Ground-state bootstrap of a chain of double wells

On the whole of ℝ³, with ħ = 1, H = ½(p_x² + p_y² + p_z²) + V and
  V = −2(x² + y² + z²) + (x⁴ + y⁴ + z⁴) + 2[(x² − y²)² + (y² − z²)²].
Bound the ground energy E₀ on both sides.

Bounds, including derived ones, are rounded outwards (lower ones down, upper ones up). Widths and growth factors come from the printed numbers, and keep two significant digits.

Expanded, V = 3x⁴ − 4x²y² + 5y⁴ − 4y²z² + 3z⁴ − 2x² − 2y² − 2z². The ground state is invariant under z → −z, y → −y, x → −x and (x, z) → (z, x). The partial derivatives of V are
  V_x = 12x³ − 8xy² − 4x
  V_y = −8x²y + 20y³ − 8yz² − 4y
  V_z = −8y²z + 12z³ − 4z
Stationarity, ⟨[H, O]⟩ = 0, gives
  O = xp_x: ⟨p_x²⟩ = 12⟨x⁴⟩ − 8⟨x²y²⟩ − 4⟨x²⟩
  O = yp_y: ⟨p_y²⟩ = −8⟨x²y²⟩ + 20⟨y⁴⟩ − 8⟨y²z²⟩ − 4⟨y²⟩
So E₀ = ⟨ε⟩, with ε = 9x⁴ − 12x²y² + 15y⁴ − 12y²z² + 9z⁴ − 4x² − 4y² − 4z².

Every state has ⟨O†O⟩ ≥ 0, and the ground state also has ⟨O†[H, O]⟩ ≥ 0, as O cannot lower its energy. For O = ∂_x + W, with a polynomial W, these are ⟨P⟩ ≥ 0 and ⟨N⟩ ≥ 0, where
  P = xV_x + W² − W_x, N = ½V_xx − 2WV_x + 0.5|∇W|², and likewise in the other variables.

From below:
  O = ∂_x + 0.5x: P₁ = 12x⁴ − 8x²y² − 3.75x² − 0.5
  O = ∂_y + 0.5y: P₂ = −8x²y² + 20y⁴ − 8y²z² − 3.75y² − 0.5
  O = ∂_z + 0.5z: P₃ = −8y²z² + 12z⁴ − 3.75z² − 0.5
  ε − 0.5P₁ − 0.5P₂ − 0.5P₃ = 3x⁴ − 4x²y² + 5y⁴ − 4y²z² + 3z⁴ − 2.125x² − 2.125y² − 2.125z² + 0.75
This equals −2.8 + vᵀGv, where the positive pivots of G's Gaussian elimination show that it is a sum of squares:
  v = (z², y², x², 1), G = [3, −2, 0, −1.0625; −2, 5, −2, −1.0625; 0, −2, 3, −1.0625; −1.0625, −1.0625, −1.0625, 3.55], pivots ≈ 3.0, 3.7, 1.9, 0.16
Hence E₀ ≥ −2.8.

From above:
  O = ∂_x + 5.6x: N₄ = −134.4x⁴ + 89.6x²y² + 62.8x² − 4y² + 13.68
  O = ∂_y + 7.3y: N₅ = 116.8x²y² − 292y⁴ + 116.8y²z² − 4x² + 88.4y² − 4z² + 24.645
  O = ∂_z + 5.6z: N₆ = 89.6y²z² − 134.4z⁴ − 4y² + 62.8z² + 13.68
  −ε − 0.0674N₄ − 0.0517N₅ − 0.0674N₆ = 0.05856x⁴ − 0.0776x²y² + 0.0964y⁴ − 0.0776y²z² + 0.05856z⁴ − 0.02592x² − 0.03108y² − 0.02592z² − 3.1182105
This equals −3.2 + vᵀGv:
  v = (z², y², x², 1), G = [0.05856, −0.0388, 0, −0.01296; −0.0388, 0.0964, −0.0388, −0.01554; 0, −0.0388, 0.05856, −0.01296; −0.01296, −0.01554, −0.01296, 0.0817895], pivots ≈ 0.059, 0.071, 0.037, 0.052
Hence E₀ ≤ 3.2.

Give weight 1 to x, y and z and weight 2 to each momentum. Both conditions, for all O up to a total weight, and stationarity, for products of two such O, form a semidefinite program in the moments. Its least and greatest ⟨H⟩ bound E₀, and its duals are checked exactly. The width between the bounds is relative to the zero-point energy, E₀ − min V ≈ 4.19.

constraints | free moments | lower | upper | width | seconds
⟨V⟩ with position moments only | 6 | −3.0001 | none | — | 0.04
weight 2, without ⟨O†[H, O]⟩ ≥ 0 | 6 | −2.64 | none | — | 0.06
weight 2 (13 operators) | 6 | −2.64 | 3.11 | 1.4 | 0.09
weight 3 (32 operators) | 14 | 1.094 | 2.34 | 0.30 | 0.2
weight 4 (71 operators) | 27 | 1.1883 | 1.42 | 0.055 | 0.5
weight 5 (140 operators) | 49 | 1.19419 | 1.2000 | 0.0014 | 2
weight 6 (259 operators) | 81 | 1.194497 | 1.194578 | 1.9×10⁻⁵ | 7
weight 7 (448 operators) | 131 | 1.19450862 | 1.19450988 | 3.0×10⁻⁷ | 34

Trial states give E₀ ≤ 1.258 (Hartree product) and E₀ ≤ 1.19450961 (24 oscillator states a variable). The bootstrap's upper bound passes the first at weight 5.

With constraints left out at weight 5, each bound's distance from the opposite end of the best interval, [1.19450862, 1.19450961], grows by the factor in brackets:

restriction | lower | upper
momenta appear in no product | 1.07 (×390) | 2.98 (×330)
no product of two momenta | 1.1909 (×11) | 1.47 (×50)
no O above weight 2 mixes three variables | 1.19409 (×1.3) | 1.2015 (×1.3)
⟨O†[H, O]⟩ ≥ 0 only to weight 4, stationarity kept | 1.1883 (×19) | 1.42 (×41)
no O of weight 5 acts on y | 1.1898 (×15) | 1.32 (×23)

The same constraints bound other means. The further columns are uncertified.

mean of | certified at weight 5 | a loose optimum at weight 2, without ⟨O†[H, O]⟩ ≥ 0 | Hartree product state
x² | [0.3361, 0.3373] | 1.056 | 0.32
y² | [0.2981, 0.2995] | 1.06 | 0.28
x²y² | [0.1198, 0.1212] | 1.12 | 0.089
x²z² | [0.1180, 0.1195] | 1.12 | 0.10
x⁴ | [0.2675, 0.2689] | 1.115 | 0.24
p_x² | [0.9065, 0.9099] | 0.24 | 0.91

The loose optimum has ⟨x⁴⟩/⟨x²⟩² = 1.00, as if |x| took a single value, while the true ratio is in [2.351, 2.381]. The variance of x is at least 0.336, so the dipole sum rule makes its polarizability at least 4 × 0.336² ≥ 0.451. The harmonic approximation min V + ½Σω, with min V ≈ −3 and ω ≈ 2.83, 4.90, 7.48, gives 4.605, which is provably too high.